Chiral XY chain with a biquadratic coupling in the potential (1 − cos x) + 0.4(1 − cos 2x)

An infinite classical chain has planar spins at angles xᵢ, and H = Σ [W(xᵢ₊₁ − xᵢ) + V(xᵢ)], with W(d) = 1 − cos(d − a) + 0.5(1 − cos 2d) and V(x) = (1 − cos x) + 0.4(1 − cos 2x). Bound the least energy per site, E₀, over all configurations and mean twists, for a = 45°, 70°, 95°, 105°, 130° and 155°.

Bounds are rounded outwards (lower ones down, upper ones up). Gaps come from the printed bounds.

Give the link from x to y the energy W(y − x) + (V(x) + V(y))/2 + u(y) − u(x). For any bounded u the last two terms telescope, so the cheapest link bounds E₀ from below. The symmetry (x, y) → (−y, −x) allows an odd u, so take u = Σ bₘ sin mx, with m = 1 to n. A linear program chooses the bₘ, and interval arithmetic on a refined grid, with a bound on the curvature between its points, proves each minimum. By periodicity only |y − x − a| ≤ π matters.

For a = 45°, the trial state, from a search of periodic ones, has every x = 0°. It gives E₀ ≤ 0.29290, while states with mean steps of 72° and 51.4° lie 307% and 308% higher (such comparisons use unrounded energies, and omit rivals with periods over 7 sites, which can lie closer or slightly lower). With u = 0 a cheapest link runs from about −6° to 6°, and changes sin x by 0.21, which a chain cannot do on average. Percentages are relative to the upper bound.

n | bₘ | lower bound | gap
0 | – | 0.2187 | 25%
1 | 0.7 | 0.29288 | 0.0068%

For a = 70°, the trial state has every x = 0°. It gives E₀ ≤ 0.65798, while states with mean steps of 72° and 51.4° lie 85% and 97% higher. With u = 0 a cheapest link runs from about −9° to 9°, and changes sin x by 0.31.

n | bₘ | lower bound | gap
0 | – | 0.511 | 22%
1 | 0.95 | 0.65796 | 0.0030%

For a = 95°, the trial state has every x = 0°. It gives E₀ ≤ 1.08716, while states with mean steps of 72° and 51.4° lie 19% and 35% higher. With u = 0 a cheapest link runs from about −11° to 11°, and changes sin x by 0.38.

n | bₘ | lower bound | gap
0 | – | 0.895 | 18%
1 | 0.786 | 1.07847 | 0.80%
2 | 0.795, 0.096 | 1.08713 | 0.0028%

For a = 105°, the trial state has every x = 0°. It gives E₀ ≤ 1.25882, while states with mean steps of 72° and 51.4° lie 5.8% and 24% higher. With u = 0 a cheapest link runs from about −12° to 12°, and changes sin x by 0.42.

n | bₘ | lower bound | gap
0 | – | 1.065 | 15%
1 | 0.59 | 1.2295 | 2.3%
2 | 0.47, 0.24 | 1.25876 | 0.0048%

For a = 130°, the trial state takes x = 13.4°, 186°, 360°, 534°, 706.6° and repeats 720° further on, a mean step of 144°. It gives E₀ ≤ 1.34455, while states with mean steps of 154.3° and 120° lie 0.14% and 0.72% higher. With u = 0 a cheapest link runs from about 3° to 167°, and changes sin x by 0.17.

n | bₘ | lower bound | gap
0 | – | 1.2559 | 6.6%
1 | 0.06 | 1.2612 | 6.2%
2 | 0.07, −0.21 | 1.33497 | 0.71%
3 | 0.289, −0.213, −0.078 | 1.33685 | 0.57%
5 | not listed | 1.34183 | 0.20%
8 | not listed | 1.34437 | 0.013%

For a = 155°, the trial state takes x = 180°, 360° and repeats 360° further on, a mean step of 180°. It gives E₀ ≤ 1.09370, while states with mean steps of 154.3° and 144° lie 9.1% and 13% higher. With u = 0 a cheapest link runs from about 1° to 174°, and changes sin x by 0.087.

n | bₘ | lower bound | gap
0 | – | 1.0653 | 2.6%
1 | 0.03 | 1.0667 | 2.5%
2 | 0, −0.2 | 1.09361 | 0.0082%

The lower bounds took 3 s.